Lower bounds from smaller clusters, for charges (+1, −1, +3, −1, −2) of masses (10, 10, 5, 1, 1)

Five point charges move in continuous three-dimensional space, with H = Σ pᵢ²/2mᵢ + Σᵢ<ⱼ qᵢqⱼ/rᵢⱼ and ħ = 1. Particles 1 to 5 have charges +1, −1, +3, −1, −2 and masses 10, 10, 5, 1, 1. E is the bottom of the spectrum, at zero total momentum. Labels such as 12 name groups of particles. Bound E by splitting H.

Bounds are rounded outwards (lower ones down, upper ones up). Gaps, and percentages of them, come from the printed numbers.

If H is split into pieces, E is at least the sum of their ground energies. An attraction −g/r with kinetic energy νk²/2, where the momentum k is conjugate to the separation, has the ground energy −g²/(2ν). An isolated pair has ν = 1/mᵢ + 1/mⱼ:
attracting pairs | g | ν | energy alone
12 | 1 | 0.2 | −2.5
14 | 1 | 1.1 | −5/11
15 | 2 | 1.1 | −20/11
23 | 3 | 0.3 | −15
34 | 3 | 1.2 | −3.75
35 | 6 | 1.2 | −15

Drop the repulsions (13, 24, 25, 45) and divide each particle's kinetic energy equally among its attractions. Rounded down, the pairs get ν₁₂ = 1/12; ν₁₄ = ν₁₅ = 8/15; ν₂₃ = 0.1166; ν₃₄ = ν₃₅ = 17/30, so E ≥ −½[1/(1/12) + 1/(8/15) + 4/(8/15) + 9/0.1166 + 9/(17/30) + 36/(17/30)] ≥ −88.987. Better, particle 1 gives all to 12; 2 gives all to 23; 3 gives all to 23; 4 gives 0.25 to 14 and 0.75 to 34; 5 gives 0.25 to 15 and 0.75 to 35. Then ν₁₂ = 0.1; ν₁₄ = ν₁₅ = 0.25; ν₂₃ = 0.3; ν₃₄ = ν₃₅ = 0.75, and E ≥ −½[1/0.1 + 1/0.25 + 4/0.25 + 9/0.3 + 9/0.75 + 36/0.75] = −60.000.

At zero total momentum p₁ can be eliminated, and any combination Σcₙpₙ with cⱼ − cᵢ = 1 (and c₁ = 0) is conjugate to the separation of i and j. A semidefinite program picks
k₁₂ = p₂ + 0.809p₃ + 0.615p₄ + 0.657p₅, ν₁₂ = 0.1241
k₁₄ = 0.108p₂ + 0.122p₃ + p₄ + 0.102p₅, ν₁₄ = 0.295
k₁₅ = 0.29p₂ + 0.359p₃ + 0.254p₄ + p₅, ν₁₅ = 0.373
k₂₃ = −0.343p₂ + 0.657p₃ + 0.139p₄ + 0.284p₅, ν₂₃ = 0.277
k₃₄ = −0.035p₂ − 0.088p₃ + 0.912p₄ − 0.044p₅, ν₃₄ = 0.87
k₃₅ = −0.084p₂ − 0.198p₃ − 0.064p₄ + 0.802p₅, ν₃₅ = 1.002
To three decimals, Σνk² is 0.2p₂² + 0.299p₃² + 1.099p₄² + 1.098p₅² + 0.2p₂·p₃ + 0.2p₂·p₄ + 0.2p₂·p₅ + 0.2p₃·p₄ + 0.199p₃·p₅ + 0.199p₄·p₅, and twice the kinetic energy is 0.2p₂² + 0.3p₃² + 1.1p₄² + 1.1p₅² + 0.2p₂·p₃ + 0.2p₂·p₄ + 0.2p₂·p₅ + 0.2p₃·p₄ + 0.2p₃·p₅ + 0.2p₄·p₅. Unrounded, the latter minus the former is positive semidefinite. So E ≥ −½[1/0.1241 + 1/0.295 + 4/0.373 + 9/0.277 + 9/0.87 + 36/1.002] ≥ −50.468.

A triple can also keep part of a repulsion. Each takes a positive part of the kinetic form, which fixes its three ν (rounded here, with their shares of the isolated values; the rest of each is spent in triples that lack that pair). Its energy is at least inf (hφ)/φ for its Hamiltonian h and any φ > 0 (Barta). Here log φ is a polynomial of 255 terms in compactified distances, and Bernstein expansions verify the infimum. With optimized shares:
145: potential −0.62/r₁₄ − 0.2/r₁₅ + 0.28/r₄₅, with ν₁₄ = 0.33432 (30%), ν₁₅ = 0.06669 (6.1%), ν₄₅ = 0.15401 (7.7%). Its pair 14 alone would have −0.5749, and the triple is above −0.5784.
123: potential −1/r₁₂ − 0.81/r₂₃ + 1.02/r₁₃, with ν₁₂ = 0.12600 (63%), ν₂₃ = 0.08149 (27%), ν₁₃ = 0.05042 (17%). Its pair 23 alone would have −4.026, and the triple is above −4.0727.
234: potential −0.57/r₂₃ − 1.05/r₃₄ + 1/r₂₄, with ν₂₃ = 0.05960 (20%), ν₃₄ = 0.20014 (17%), ν₂₄ = 0.08016 (7.3%). Its pair 34 alone would have −2.754, and the triple is above −2.7734.
235: potential −1.62/r₂₃ − 2.64/r₃₅ + 2/r₂₅, with ν₂₃ = 0.1576 (53%), ν₃₅ = 0.3926 (33%), ν₂₅ = 0.2539 (23%). Its pair 35 alone would have −8.876, and the triple is above −9.5730.
345: potential −1.83/r₃₄ − 1.32/r₃₅ + 1.72/r₄₅, with ν₃₄ = 0.5536 (46%), ν₃₅ = 0.2932 (24%), ν₄₅ = 0.5734 (29%). Its pair 34 alone would have −3.025, and the triple is above −3.0571.
134: potential −0.38/r₁₄ − 0.12/r₃₄ + 0.06/r₁₃, with ν₁₄ = 0.2596 (24%), ν₃₄ = 0.2089 (17%), ν₁₃ = 0.0028 (0.93%). Its pair 14 alone would have −0.2781, and the triple is above −0.3413.
135: potential −1.8/r₁₅ − 2.04/r₃₅ + 1.92/r₁₃, with ν₁₅ = 0.5887 (54%), ν₃₅ = 0.5037 (42%), ν₁₃ = 0.0131 (4.4%). Its pair 35 alone would have −4.131, and the triple is above −4.1698.
No attraction goes to 124 or 125. So E ≥ −0.5784 − 4.0727 − 2.7734 − 9.5730 − 3.0571 − 0.3413 − 4.1698 ≥ −24.566.

From above, the separately calculated fragments 235 + 14 give E ≤ −23.350, which 300 correlated Gaussians don't improve. Relative to that energy:
pieces | E ≥ | gap | seconds
pairs, equal shares | −88.987 | 281% | –
pairs, tuned shares | −60.000 | 157% | –
pairs, mixed momenta | −50.468 | 116% | 0.04
triples | −24.566 | 5.2% | 140
Thus −24.566 ≤ E ≤ −23.350, from the row for triples. Triples close 96% of the gap that pairs leave.

The rest is uncertified. The triples' own trial energies add up to −24.381, so up to about 15% of their gap comes from bounding them, and the rest from the splitting. With the repulsions dropped, the best triples would give about −49.3. The last column is the loss, relative to |E|, of the best splitting without that triple and its copies.
triple | loss without it
145 | under 0.5%
123 | 9.0%
234 | 3.7%
235 | 31%
345 | 7.4%
134 | under 0.5%
135 | 18%